Boundary terms in a cluster bound for the Hubbard model on the cross-linked ladder at n = 1

Spin-½ electrons move on an infinite one-dimensional lattice with sites A and B in each cell. Each cell's bonds, with the far end's cell offset in brackets, are of three types:
  α (legs): A–A(1), B–B(1), with t = 1
  β (rungs): A–B, with t = 1
  γ (diagonals): A–B(1), B–A(1), with t = −0.5
Each site has five bonds.

  H = −Σ_bonds t T_ij + Σ_sites U d_i,

with T_ij = Σ_σ (c†_iσ c_jσ + h.c.), n_i = n_i↑ + n_i↓ and d_i = n_i↑ n_i↓. Here U = 4. There is n = 1 electron per site, and e is the ground-state energy per site.

Take the cluster A0 B0 A1 B1 A2, with sites numbered 1 to 5 in that order. Sites are named by position, so B1 is site B of cell 1. Which equalities between the means of equivalent operators raise its lower bound on e most, once the weights of H's own terms are optimized?

Bounds are rounded outwards (lower ones down, upper ones up), and a tiny safety margin can shift even round values. Gaps and percentages come from the printed numbers.

Averaging a ground state over the lattice's symmetries keeps its energy and gives equivalent terms equal means. All sites are equivalent. So if a cluster operator h has the same total coefficient, for each type of term, as one cell of H − μ Σ n_i, then 2e − 2μ = ⟨h⟩, which is at least the lowest level λ of h over all sectors of particle number and Sᶻ. Each bound has its own best μ, and a cluster's means refer to a mixture of the lowest states of h with the right density. The cluster has the bonds α 13 24 35, β 12 34, γ 14 23 45. Equal weights give
  h = −(2/3)(T_13 + T_24 + T_35) − 0.5(T_12 + T_34) + (1/3)(T_14 + T_23 + T_45) + 1.6(d_1 + d_2 + d_3 + d_4 + d_5) − μ[0.4(n_1 + n_2 + n_3 + n_4 + n_5)],
and e ≥ −1.0551 at μ ≈ 0.92. The largest sector has 100 states. Some of the means that should agree are (uncertified)
  d_1 0.105, d_2 0.142, d_3 0.173, d_4 0.134, d_5 0.099;
  T_13 0.822, T_24 1.369, T_35 1.508;
  T_12 0.764, T_34 0.438;
  T_14 −0.109, T_23 0.015, T_45 −0.172;
  n_1 1.008, n_2 1.007, n_3 1.028, n_4 1.019, n_5 0.938.
The optimized weights, at μ = 1.62, round to
  h = −1.03 T_13 − 0.31 T_24 − 0.66 T_35 − 0.33 T_12 − 0.67 T_34 + 0.29 T_14 + 0.52 T_23 + 0.19 T_45 + 1.27 d_1 + 0.57 d_2 + 5.23 d_3 + 0.38 d_4 + 0.55 d_5 − 0.29 n_1 − 0.23 n_2 − 2.33 n_3 + 0.09 n_4 − 0.48 n_5.
With 0, 1, 2, … electrons the lowest levels are about 0.00, −3.02, −4.18, −4.70, −5.07, −5.131, −5.08, −4.87, −4.53, −2.24, 1.52. The proved minimum gives e ≥ [−5.1314 + 1.62 × 2]/2 = −0.9457.

Upper bounds come from trial states. Uncorrelated sites, filled at random so as to minimize just the on-site terms, have energy 0. A Hartree–Fock state in a doubled cell (local spins up to 0.37, hardly any net spin) gives e ≤ −0.6321. Matrix-product states of bond dimension 16, 40 and 100 give e ≤ −0.6862, −0.7073 and −0.7114. A gap is the distance from a lower bound to −0.7114, relative to the energy 0.7114 gained over the uncorrelated sites.

If operators F and G are equivalent in the lattice, a multiple of F − G may be added to h, and the best one forces ⟨F⟩ = ⟨G⟩. We write S_i for the spin at i, X_ij = Σ_σ (c†_iσ c_jσ + h.c.) n_i,−σ, Y_ij = Σ_σ (c†_iσ c_jσ + h.c.)(n_i,−σ − n_j,−σ)², S_ij = ½ c†_i σ c_j + h.c. (σ being the Pauli matrices) and R_kij = c†_k↑ c†_k↓ (c_i↓ c_j↑ + c_j↓ c_i↑) + h.c. For the five types of operator whose means disagree most, among simple ones on up to three orbitals, imposing just the most violated relation gives
  X_41 − X_54, with mean 0.224: e ≥ −0.9195;
  S_2·S_14 − S_3·S_45, with mean 0.215: e ≥ −0.9333;
  X_52 − X_25, with mean 0.120: e ≥ −0.9423;
  X_42 − X_24, with mean 0.116: e ≥ −0.9434;
  Y_24 − Y_35, with mean 0.101: e ≥ −0.9385.
Each step below makes such trials and keeps the best, reoptimizing all coefficients. An arrow is a translation, and ~ another symmetry.
step | F | G | their sites | ⟨F⟩, ⟨G⟩ before | both after | lower bound | its rise as a share of the starting gap
1 | X_41 | X_54 | B1 A0 ~ A2 B1 | 0.169, −0.055 | 0.063 | −0.9195 | 11%
2 | X_14 | X_45 | A0 B1 ~ B1 A2 | 0.109, −0.028 | 0.043 | −0.9163 | 1.4%
3 | S_2·S_14 | S_3·S_14 | B0 A0 B1 ~ A1 A0 B1 | −0.080, −0.175 | −0.144 | −0.9127 | 1.5%
4 | S_2·S_45 | S_5·S_23 | B0 B1 A2 ~ A2 B0 A1 | 0.351, 0.287 | 0.306 | −0.9109 | 0.8%
5 | S_2·S_35 | S_5·S_24 | B0 A1 A2 ~ A2 B0 B1 | 0.018, −0.037 | 0.003 | −0.9093 | 0.7%
6 | X_45 | X_41 | B1 A2 ~ B1 A0 | 0.035, −0.024 | 0.022 | −0.9077 | 0.7%
7 | R_312 | R_412 | A1 A0 B0 ~ B1 A0 B0 | −0.028, −0.062 | −0.036 | −0.9066 | 0.5%
8 | R_135 | R_513 | A0 A1 A2 ~ A2 A0 A1 | 0.041, −0.004 | 0.020 | −0.9055 | 0.5%
9 | S_1·S_23 | S_3·S_45 | A0 B0 A1 → A1 B1 A2 | −0.136, −0.163 | −0.151 | −0.9050 | 0.2%
10 | S_4·S_23 | S_2·S_14 | B1 B0 A1 ~ B0 A0 B1 | −0.136, −0.169 | −0.163 | −0.9031 | 0.8%
11 | R_435 | R_124 | B1 A1 A2 ~ A0 B0 B1 | 0.016, −0.019 | 0.002 | −0.9024 | 0.3%
12 | n_4 S_1·S_3 | n_4 S_3·S_5 | B1 A0 A1 ~ B1 A1 A2 | −0.278, −0.300 | −0.289 | −0.9020 | 0.2%
13 | Y_34 | Y_12 | A1 B1 → A0 B0 | 0.375, 0.354 | 0.366 | −0.9017 | 0.1%
14 | R_345 | R_314 | A1 B1 A2 ~ A1 A0 B1 | 0.146, 0.127 | 0.137 | −0.9007 | 0.4%
15 | d_2 T_14 | d_3 T_45 | B0 A0 B1 ~ A1 B1 A2 | −0.051, −0.072 | −0.069 | −0.9001 | 0.3%

At step 3 the largest mismatch, 0.105 between X_42 and X_24, would have gained 0.0010, against 0.0036 for the one kept.

Optimizing the weights of H's terms imposes 13 relations and gives −0.9457. Whole families, with P_ij = c†_i↑ c†_i↓ c_j↓ c_j↑ + h.c., add to that:
family | more relations | lower bound | share of that gap closed
+ X_ij | 15 | −0.9058 | 17%
+ S_k·S_ij | 17 | −0.9167 | 12%
+ d_k S_i·S_j | 17 | −0.9195 | 11%
+ d_k T_ij | 17 | −0.9228 | 10%
+ R_kij | 17 | −0.9236 | 9.4%
+ n_k T_ij | 17 | −0.9290 | 7.1%
+ n_k S_i·S_j | 17 | −0.9292 | 7.0%
+ n_i n_j | 5 | −0.9300 | 6.7%
+ n_i d_j | 15 | −0.9304 | 6.5%
+ S_i·S_j | 5 | −0.9320 | 5.8%
+ P_ij | 5 | −0.9320 | 5.8%
+ n_k n_i n_j | 5 | −0.9330 | 5.4%
+ Y_ij | 5 | −0.9360 | 4.1%
+ d_i d_j | 5 | −0.9397 | 2.6%
+ the families on up to two orbitals together | 55 | −0.9010 | 19%
The first eight families' largest mismatches at the optimized weights are X_41 0.169 against X_54 −0.055; S_2·S_14 −0.042 against S_3·S_45 −0.257; d_2 S_4·S_5 −0.009 against d_5 S_2·S_3 −0.038; d_5 T_34 0.095 against d_4 T_12 0.034; R_423 0.193 against R_314 0.128; n_4 T_13 1.151 against n_1 T_24 1.107; n_5 S_3·S_4 −0.074 against n_3 S_1·S_2 −0.156; n_2 n_3 0.994 against n_1 n_4 0.948.

Result: −0.9001 ≤ e ≤ −0.7114, a gap of 27%. The lower bound comes from step 15, by a separate certificate that is not shown. The best mean-field energy found, −0.6321, is too high by 0.0793 to 0.2680.